Temple and Schur bounds for V₄ as a square with coupled diagonals

Site 1 is V⁴⁺ (s = 1/2); sites 2, 3, 4 are V³⁺ (s = 1). H = Σ J Sᵢ·Sⱼ over 6 bonds (model values, cm⁻¹):
J = 44 on 1–4
J = 40 on 1–2, 1–3, 2–4
J = 20 on 3–4
J = 10 on 2–3
Bound E(S), the lowest energy of total spin S, and find the ground state's spin.

Bounds are rounded outwards (lower ones down, upper ones up), and the squared elements w and the terms of Schur's sum are rounded up. Errors and differences come from the printed numbers.

With S(…) summing spins, H is H₀ = 40 S₂·S₄ + 10 S(2,4)·S₃ + 40 S₁·S(2,3,4) plus V = 4 S₁·S₄ + 10 S₃·S₄. If S(2,4) and S(2,3,4) have spins a and b, H₀ has Kambe's levels ε = 15 a(a+1) − 15 b(b+1) + 20 S(S+1) − 105. Piece by piece,
  4 S₄·S(1,3) ≥ −4×1×(3/2 + 1) = −10
  6 S₃·S₄ ≥ −6×1×(1 + 1) = −12
Pairs in several pieces get their full J: 6 + 4 = 10 on 3–4. So V ≥ −10 − 12 = −22.

By Weyl, a sector's nth level is at least its nth ε − 22; ρ is this bound for n = 2. Its first Kambe state has ⟨H⟩ = η ≥ E, where each bond of V adds J × projection factors × the dot product of the groups it joins. V's squared elements w to other states follow from 6j symbols, and only nonzero ones are listed. Temple gives E ≥ η − Σw/(ρ − η) if η < ρ. The Schur complement gives E ≥ L if L < ρ and Σ w/(ε − 22 − L) ≤ η − L.

S = 1/2, 4 multiplets: (a, b) = (0, 1) at ε = −120, (1, 1) at −90, (1, 0) at −60, (2, 1) at −30.
  η = −120 + 0 + 0 = −120, and ρ = −112.
  To (1, 1) at −90: w = (4 − 2×10)²×1/3 < 85.34
  To (1, 0) at −60: w = 4²×1/6 < 2.667
  Temple: E ≥ −120 − 88.007/8 ≥ −131.01.
  Schur: L = −126.11 works, as 85.34/14.11 + 2.667/44.11 ≤ 6.049 + 0.061 = 6.11 ≤ 6.11.

S = 3/2, 5 multiplets: (a, b) = (1, 2) at ε = −90, (0, 1) at −60, (1, 1) at −30, (2, 2) at −30, …
  η = −90 + 4×(1/4)×(−3/2) + 10×(1/2) = −86.5, and ρ = −82.
  To (0, 1) at −60: w = 4²×5/12 < 6.6667
  To (1, 1) at −30: w = 4²×5/64 = 1.25
  To (2, 2) at −30: w = (4 − 4×10)²×3/64 = 60.75
  To (2, 1) at 30: w = 4²×1/192 < 0.083334
  Temple: E ≥ −86.5 − 68.750034/4.5 ≥ −101.78.
  Schur: L = −89.11 works, as 6.6667/7.11 + 1.25/37.11 + 60.75/37.11 + 0.083334/97.11 ≤ 0.9377 + 0.0337 + 1.6371 + 0.0009 = 2.6094 ≤ 2.61.

Diagonalization certifies −123.2015 ≤ E(1/2) ≤ −123.2014. Errors from that upper end, relative to η − E ≈ −120 + 123.2014 = 3.2014, with Schur and Ritz keeping the lowest Kambe states exactly:
  Weyl: ≥ −142 (587%)
  Temple: ≥ −131.01 (244%)
  1 state: ≥ −126.11 (91%), ≤ −120 (100%)
  2 states: ≥ −123.212 (0.33%), ≤ −123.143 (1.8%)
  3 states: ≥ −123.2035 (0.066%), ≤ −123.166 (1.1%)

For other spins Weyl gives E(5/2) ≥ −42 from (2, 3), E(7/2) ≥ 98 from (2, 3). So S = 1/2 is lowest, by between −89.11 + 123.2014 = 34.0914 and −86.5 + 123.2015 = 36.7015 cm⁻¹.